Stark shift of FSeBr at 15 kV/cm

Treat FSeBr as a rigid rotor with principal axes a, b and c, ignoring nuclear spin. Its calculated dipole (B3LYP/def2-TZVPPD) is 0.12 D along the a axis and 1.48 D along the b axis. With no angular momentum about the field, a state is a function of the field's direction n = (x, y, z) in the frame (a, b, c). In GHz, with its rounded rotational constants, a coupling of 0.5034 per D·kV/cm and L = −i n×∇ on the unit sphere,

H = 11.9 L_x² + 1.96 L_y² + 1.68 L_z² − 0.9x − 11.2y.

Bound its lowest eigenvalue E, and how well 15 kV/cm orients the dipole. All claims are about this model, not about experiment.

Bounds, including derived ones and any figure marked "at least", are rounded outwards (lower ones down, upper ones up), and the field term's minimum is rounded down. Gaps and percentages come from the printed bounds.

The field term alone gives E ≥ −11.2362. To use the kinetic energy, take Barta's bound E ≥ min Hψ/ψ with ψ = exp(k·n). The linear part of this local energy is (3.64k_x − 0.9)x + (13.58k_y − 11.2)y, when k_z = 0, and the rest is −11.9(n×k)_x² − 1.96(n×k)_y² − 1.68(n×k)_z². Cancelling the linear part, with k ≈ (0.247, 0.825, 0), proves E ≥ −8.22. The better choice k = (0.1, 0.53, 0) has

Hψ/ψ ≈ −0.536x − 4.003y − 0.472x² + 0.178xy − 0.017y² − 3.362z².

Add 3.37(x² + y² + z² − 1), which is zero, and complete the squares:

2.898(x + 0.03072y − 0.09247)² + 3.35(y − 0.5949)² + 0.00769z² − 4.58.

Done in exact fractions, this gives E ≥ −4.59.

From above, k = (0.16, 0.72, 0) has |⟨n⟩| = coth 2|k| − 1/(2|k|) = 0.432524, with |k| = 0.737564, and energy (0.432524/0.737564)(1.82·0.16² + 6.79·0.72² − 0.9·0.16 − 11.2·0.72). Hence E ≤ −2.721.

For a convergent ladder, keep the spherical harmonics up to J, and within the rest replace the field term by its minimum, about −11.2362. That lowers H and leaves only shell J + 1 coupled; higher shells lie above 1.68(J + 2)(J + 3) − 11.2362. At J = 0 the coupled levels solve E = −0.9²/[3(−7.60 − E)] − 11.2²/[3(2.34 − E)], the rest of shell 1 lies at 2.62, and the bound is the least of all these.

J | lower | Ritz (upper) | gap/|E| | time
0 | −7.7 | 0 | 276% | 5 ms
1 | −3.21 | −2.62 | 21% | 4 ms
2 | −2.7981 | −2.7881 | 0.36% | 5 ms
3 | −2.79472 | −2.79457 | 0.0054% | 5 ms
4 | −2.7946808 | −2.7946797 | 3.9×10⁻⁵% | 7 ms
5 | −2.7946806 | −2.7946805 | 3.6×10⁻⁶% | 10 ms

So the exponentials miss E by 64% from below and 2.6% from above, and the ladder passes them at J = 1 and J = 2. Second-order perturbation theory, −(0.9²/3.64 + 11.2²/13.58)/3 = −3.153, is too low by at least 0.35. Harmonic libration about the field, with quanta 6.144 and 16.31, gives half their sum less 11.2362, or −0.009, too high by at least 2.7. Taken alone, the dipole along a gives [−0.073103, −0.073102] and the dipole along b gives [−2.7520, −2.7519]; their sum is too low by at least 0.030.

E is concave in the field, and its slope against the relative field is −√(0.9² + 11.2²)⟨cos⟩, for the angle between dipole and field. At 14.85 and 15.15 kV/cm it is at least −2.74458 and −2.84511, against at most −2.79468 midway. So (−2.74458 + 2.79468)/0.01 ≤ √(0.9² + 11.2²)⟨cos⟩ ≤ (−2.79468 + 2.84511)/0.01, and for FSeBr ⟨cos⟩ lies in [0.4458, 0.4489]. The last Ritz state has ⟨n⟩ = (0.095, 0.441, 0), uncertified, for a dipole along (0.08, 0.997, 0). The next eigenvalue of this H, 3.64 above E without a field, lies in [2.212128, 2.212129] by the last row's matrices, which is 5.00680 to 5.00681 above it.

Gaps and ratios use the printed bounds unless stated. Intermediate decimals and uncertified values are each rounded from full precision. The comparisons with E use the table's best bounds, which are tighter than the worked exponentials'.